A one-dimensional complex A₂B₂ with contact forces

The real line holds two bosons A of mass 2 and charge −1 and two bosons B of mass 9 and charge 6. H = Σpᵢ²/2mᵢ + Σgᵢⱼδ(xᵢ − xⱼ) over six pairs (ħ = 1), with the charges' products g(AA) = 1, g(AB) = −6 and g(BB) = 36. Is A₂B₂ stable, and where is the bottom E of its spectrum?

Decimal bounds are rounded outwards (lower ones down, upper ones up). Percentages come from the printed bounds.

A pair of reduced mass μ has the cusp exp(−κ|x|), with κ = −μg: κ(AA) = −1 × 1 = −1, κ(AB) = 6 × 18/11 = 108/11 and κ(BB) = −36 × 9/2 = −162. So AB is bound at −½ × 108/11 × 6 = −324/11.

Hall–Post: the internal kinetic energy is the sum of the pairs' relative ones with weights (mᵢ + mⱼ)/22, and each weight divides that pair's energy. Dropping the AA and BB repulsion leaves E ≥ −4 × (324/11)/(1/2) = −2592/11 ≥ −235.6364.

Barta: E is at least the least Hψ/ψ of any positive ψ. The product ψ of the six cusps cancels every δ, and decays in each gap at the rate a = Σκ of the pairs spanning it. With vᵢ = −∂ᵢ ln ψ/mᵢ, the four orderings up to reflection have
ordering | a | v | Hψ/ψ = −Σ½mv²
AABB | 205/11, 432/11, −1566/11 | −205/22, −227/22, 222/11, −174/11 | −42025/484 − 51529/484 − 221778/121 − 136242/121 = −69347/22
ABAB | 205/11, −1577/11, −1566/11 | −205/22, 18, −1/2, −174/11 | −42025/484 − 1458 − 1/4 − 136242/121 = −58763/22
ABBA | 205/11, −1577/11, 205/11 | −205/22, 18, −18, 205/22 | −42025/484 − 1458 − 1458 − 42025/484 = −747697/242
BAAB | −1566/11, −1577/11, −1566/11 | 174/11, 1/2, −1/2, −174/11 | −136242/121 − 1/4 − 1/4 − 136242/121 = −545089/242
The least value, in AABB, proves E ≥ −69347/22 ≥ −3152.1364. The rate between AB and AB is −1577/11, so ψ is not normalizable and is no trial state.

The v need not be a gradient. Squaring ∂ᵢ + mᵢvᵢ proves E ≥ −max Σ½mv² whenever the separation speeds of two neighbours, before and after their exchange, add up to at least −2g: −2 for AA, 12 for AB and −72 for BB. The optimum rounds to this, with v reversed and negated in mirror images.
ordering | v | Σ½mv²
AABB | −6.33, −7.33, 3.03, 0 | 135.11185
ABAB | −8.95, −1.32, 0.32, 3.23 | 134.99375
ABBA | −7.44, 1.65, −1.65, 7.44 | 135.2097
BAAB | −3.87, 0.5, −0.5, 3.87 | 135.2921
In AABB, for instance, AA has 2 × (−1) = −2, AB has 10.36 + 1.64 = 12 with ABAB and BB has 2 × (−3.03) = −6.06. Hence E ≥ −135.2921.

For an upper bound, let the rate in a gap depend freely on the two groups that it separates: a = 9.8 for A–AB₂, 9.8 for B–A₂B, 39.7 for A₂–B₂ and 0.01 for AB–AB.
ordering | probability | v | Σ½mv² | contacts Σga
AABB | 0.0001 | −4.9, −14.95, 299/90, 49/45 | 302.5 | 9.8 − 238.2 + 352.8 = 124.4
ABAB | 0.4999 | −4.9, 979/900, −4.895, 49/45 | 58.63 | −58.8 − 0.06 − 58.8 = −117.66
ABBA | 0.2500 | −4.9, 979/900, −979/900, 4.9 | 58.67 | −58.8 + 0.36 − 58.8 = −117.24
BAAB | 0.2500 | −49/45, 4.895, −4.895, 49/45 | 58.59 | −58.8 + 0.01 − 58.8 = −117.59
The unrounded entries give E ≤ −58.8450, and sums of 3, 8 and 24 such functions, with identical particles told apart and then symmetrized, give −58.9088, −58.9090 and −58.9090 (0.66 s).

Against E ≤ −648/11, the energy of separated fragments, relative gaps are 300% for Hall–Post, 5251% for Barta and 129% for the unrounded v, whose bound is −135.1190 (10 ms). Dropping the AA repulsion lowers that to −142.211. Dropping the BB repulsion lowers that to −151.246.

The same bound on the fragments gives thresholds of at least −69.5531 for A + AB₂, −648/11 for AB + AB, at least −54.8302 for B + A₂B and 0 for A₂ + B₂. The upper bound is not below the value for A + AB₂, so stability is left open.